Band bottom of a rectangular array of antidots with plane group pg

A particle in the infinite continuum has H = −∇²/(4π²) + V. The cell is spanned by perpendicular vectors of lengths 1 and 0.8. With centres in fractional coordinates, V = 12 in squares of side 0.12 (parallel to the axes) centred at (0.2, 0.2) and (0.8, 0.7); V = 6 in squares of side 0.26 (parallel to the axes) centred at (1/4, 0.8) and (3/4, 0.3); and V = 0 elsewhere. Bound its least energy E₀.

Bounds are rounded outwards (lower ones down, upper ones up), and each term in a sum's upper bound is rounded up. Percentage widths come from the printed numbers.

The squares fill f = 2×0.12²/0.8 ≈ 0.03600 and 2×0.26²/0.8 ≈ 0.1690 of the cell. So ⟨V⟩ ≈ 1.4460, its variance is σ² ≈ 9.177, and 0 ≤ E₀ ≤ 1.446. Wave vectors are listed in the reciprocal basis, so exp(2πi G·r) is periodic for integers G = (h, j), and |G|² = h² + 1.5625j². The ground state is periodic, and every wave but the constant has kinetic energy t = |G|² ≥ 1. Temple's bound fails, since 1 doesn't exceed ⟨V⟩. Capping all those t at 1 lowers H to 1 + V minus the projector on the constant. So E is a lower bound if 1 + V − E is positive, with harmonic mean at least 1. At E = 0.182 that mean is 1/(0.036/12.818 + 0.169/6.818 + 0.795/0.818) ≈ 1.0005.

The Fourier coefficients are V(G) = Σ V f F S, where F is the product of sin x/x at x = π × side × each Cartesian component of G, and S is the mean of exp(−2πi G·r) over the centres. Let w sum |V(G)|² over a set of equivalent G, so that by Parseval the w total σ². Among the first shells, it vanishes for (0, 1). Off the constant, H ≥ t, so by the Schur complement any E below 1 with Σ w/(t − E) ≤ ⟨V⟩ − E is a lower bound. Try E = −0.083, with F and w calculated from unrounded values:

G | count | t | F | S | w | w/(t + 0.083) ≤
(1, 0) | 2 | 1 | 0.976, 0.892 | 0.309, 0 | 0.0340 | 0.0314
(1, 1) | 4 | 2.5625 | 0.941, 0.745 | −0.905 − 0.294i, 0.951 − 0.309i | 0.9915 | 0.3748
(2, 0) | 2 | 4 | 0.908, 0.611 | −0.809, −1 | 1.755 | 0.4299
(2, 1) | 4 | 5.5625 | 0.875, 0.510 | −0.559 − 0.182i, 0 | 0.1973 | 0.0350
(0, 2) | 2 | 6.25 | 0.858, 0.436 | −0.809 − 0.588i, −0.809 + 0.588i | 0.8693 | 0.1373
(1, 2) | 4 | 7.25 | 0.838, 0.389 | −0.25 − 0.182i, 0 | 0.0501 | 0.0069
(3, 0) | 2 | 9 | 0.800, 0.260 | −0.809, 0 | 0.1564 | 0.0173

The remaining 5.1234, or 56% of σ², has t ≥ 10.25 and adds at most 0.4959. The total, 1.5285, is under ⟨V⟩ − E ≥ 1.5289, so E₀ ≥ −0.083, which is worse than 0.182, and even than min V.

Now keep all waves below t = Λ, and write [g] for a function's matrix in them. Schur's bound subtracts ([V²] − [V]²)/(Λ − E) from [V]. Capping the kinetic energy at Λ replaces [V] by [1/(Λ + V − E)]⁻¹ − Λ + E, since a positive g is at least [1/g]⁻¹. Either way, E is a lower bound if t plus that matrix has no eigenvalue below E.

waves | Λ | Ritz (upper) | Schur | capped | width/(⟨V⟩ − E₀) | time
1 | 1 | 1.45 | −1.82 | 0.18 | 176% | 14 ms
9 | 4 | 1.08 | −0.88 | 0.50 | 80% | 6 ms
23 | 10.25 | 0.79 | 0.49 | 0.64 | 21% | 8 ms
71 | 29 | 0.734 | 0.698 | 0.703 | 4.3% | 22 ms
199 | 80.6 | 0.7247 | 0.7165 | 0.7170 | 1.1% | 0.2 s
603 | 239 | 0.7226 | 0.7210 | 0.7210 | 0.22% | 2.8 s

So 0.7210 ≤ E₀ ≤ 0.7226. The table's percentages take ⟨V⟩ − E₀ as 0.7234. From 71 waves on, the width falls about as Λ^−1.4. The Ritz state has kinetic energy 0.38, and 0.94% and 3.8% of its weight in the two sets of squares, which fill 3.6% and 17%.

Second-order perturbation theory has Σw/t ≈ 0.0340 + 0.3869 + 0.4388 + 0.0355 + 0.1391 + 0.0069 + 0.0174, plus at most 0.4999. Its energy, in [−0.113, 0.388], is provably too low.

At other strengths:

V scaled by | ⟨V⟩ | capped, one wave | E₀ from 199 waves
−1 | −1.446 | −11.040 | [−3.157, −3.118]
0.25 | 0.362 | 0.135 | [0.2928, 0.2939]
1 | 1.446 | 0.182 | [0.7170, 0.7247]
4 | 5.784 | 0.198 | [1.111, 1.146]